A sum of squares for three coupled anharmonic coordinates

(a) A particle in three dimensions has H = −∇² + V with V = 2x²y² + 9y²z² + z⁴ + x² + y²/4 (ħ²/2m = 1). E₀ is its lowest energy. Enclose E₀ between a sum of squares and a Gaussian.
(b) As in (a), with V = 2x²y² + 9y²z² + z⁴ + x² + y²/2.
(c) As in (a), with V = 2x²y² + 9y²z² + z⁴ + x² + 9y².

Bounds are rounded outwards (lower ones down, upper ones up). Gaps and percentages come from the rounded numbers as printed.

(a) For any real vector field W, H = ΣAᵢ†Aᵢ + U with Aᵢ = ∂ᵢ + Wᵢ and U = V + div W − |W|². So E₀ ≥ min U.

W = (x/2, y/2, z/2) has div W = 3/2 and |W|² = x²/4 + y²/4 + z²/4, so
  U = 2x²y² + 9y²z² + z⁴ + 3x²/4 − z²/4 + 3/2
    = (z² − 1/8)² + 2x²y² + 9y²z² + 3x²/4 + 95/64
and E₀ ≥ 95/64 > 1.48.

W = (x, y/2, z) has div W = 5/2 and |W|² = x² + y²/4 + z², so
  U = 2x²y² + 9y²z² + z⁴ − z² + 5/2
    = (z² − 1/2)² + 2x²y² + 9y²z² + 9/4
and E₀ ≥ 9/4 = 2.25.

Upper bound. Let ψ² be Gaussian with variances (α, β, δ) and mean 0, so that its kinetic energy is 1/(4α) + 1/(4β) + 1/(4δ). Here ⟨V⟩ = 2αβ + 9βδ + 3δ² + α + β/4. With α = 1/2, β = 1/4 and δ = 1/4, E₀ ≤ (1/2 + 1 + 1) + (1/4 + 9/16 + 3/16 + 1/2 + 1/16) = 65/16 < 4.07.

So 2.25 ≤ E₀ ≤ 4.07, a gap of 46% of the zero-point energy. Numerically (uncertified) E₀ ≈ 3.932. On the same scale the lower bounds 1.48 and 2.25 miss it by 62% and 43%, and the upper by 3.5%.

(b) W = (2x/3, 2y/3, 2z/3) has div W = 2 and |W|² = 4x²/9 + 4y²/9 + 4z²/9, so
  U = 2x²y² + 9y²z² + z⁴ + 5x²/9 + y²/18 − 4z²/9 + 2
    = (z² − 2/9)² + 2x²y² + 9y²z² + 5x²/9 + y²/18 + 158/81
and E₀ ≥ 158/81 > 1.95.

W = (x, 2y/3, z) has div W = 8/3 and |W|² = x² + 4y²/9 + z², so
  U = 2x²y² + 9y²z² + z⁴ + y²/18 − z² + 8/3
    = (z² − 1/2)² + 2x²y² + 9y²z² + y²/18 + 29/12
and E₀ ≥ 29/12 > 2.41.

Upper bound. Here ⟨V⟩ = 2αβ + 9βδ + 3δ² + α + β/2. With α = 1/2, β = 1/4 and δ = 1/4, E₀ ≤ (1/2 + 1 + 1) + (1/4 + 9/16 + 3/16 + 1/2 + 1/8) = 33/8 < 4.13.

So 2.41 ≤ E₀ ≤ 4.13, a gap of 43% of the zero-point energy. Numerically (uncertified) E₀ ≈ 4.006. On the same scale the lower bounds 1.95 and 2.41 miss it by 51% and 40%, and the upper by 3.1%.

(c) W = (x, y, z) has div W = 3 and |W|² = x² + y² + z², so
  U = 2x²y² + 9y²z² + z⁴ + 8y² − z² + 3
    = (z² − 1/2)² + 2x²y² + 9y²z² + 8y² + 11/4
and E₀ ≥ 11/4 = 2.75.

W = (x, 3y, z) has div W = 5 and |W|² = x² + 9y² + z², so
  U = 2x²y² + 9y²z² + z⁴ − z² + 5
    = (z² − 1/2)² + 2x²y² + 9y²z² + 19/4
and E₀ ≥ 19/4 = 4.75.

Upper bound. Here ⟨V⟩ = 2αβ + 9βδ + 3δ² + α + 9β. With α = 2/5, β = 3/20 and δ = 3/10, E₀ ≤ (5/8 + 5/3 + 5/6) + (3/25 + 81/200 + 27/100 + 2/5 + 27/20) = 567/100 = 5.67.

So 4.75 ≤ E₀ ≤ 5.67, a gap of 16% of the zero-point energy. Numerically (uncertified) E₀ ≈ 5.624. On the same scale the lower bounds 2.75 and 4.75 miss it by 51% and 16%, and the upper by 0.82%.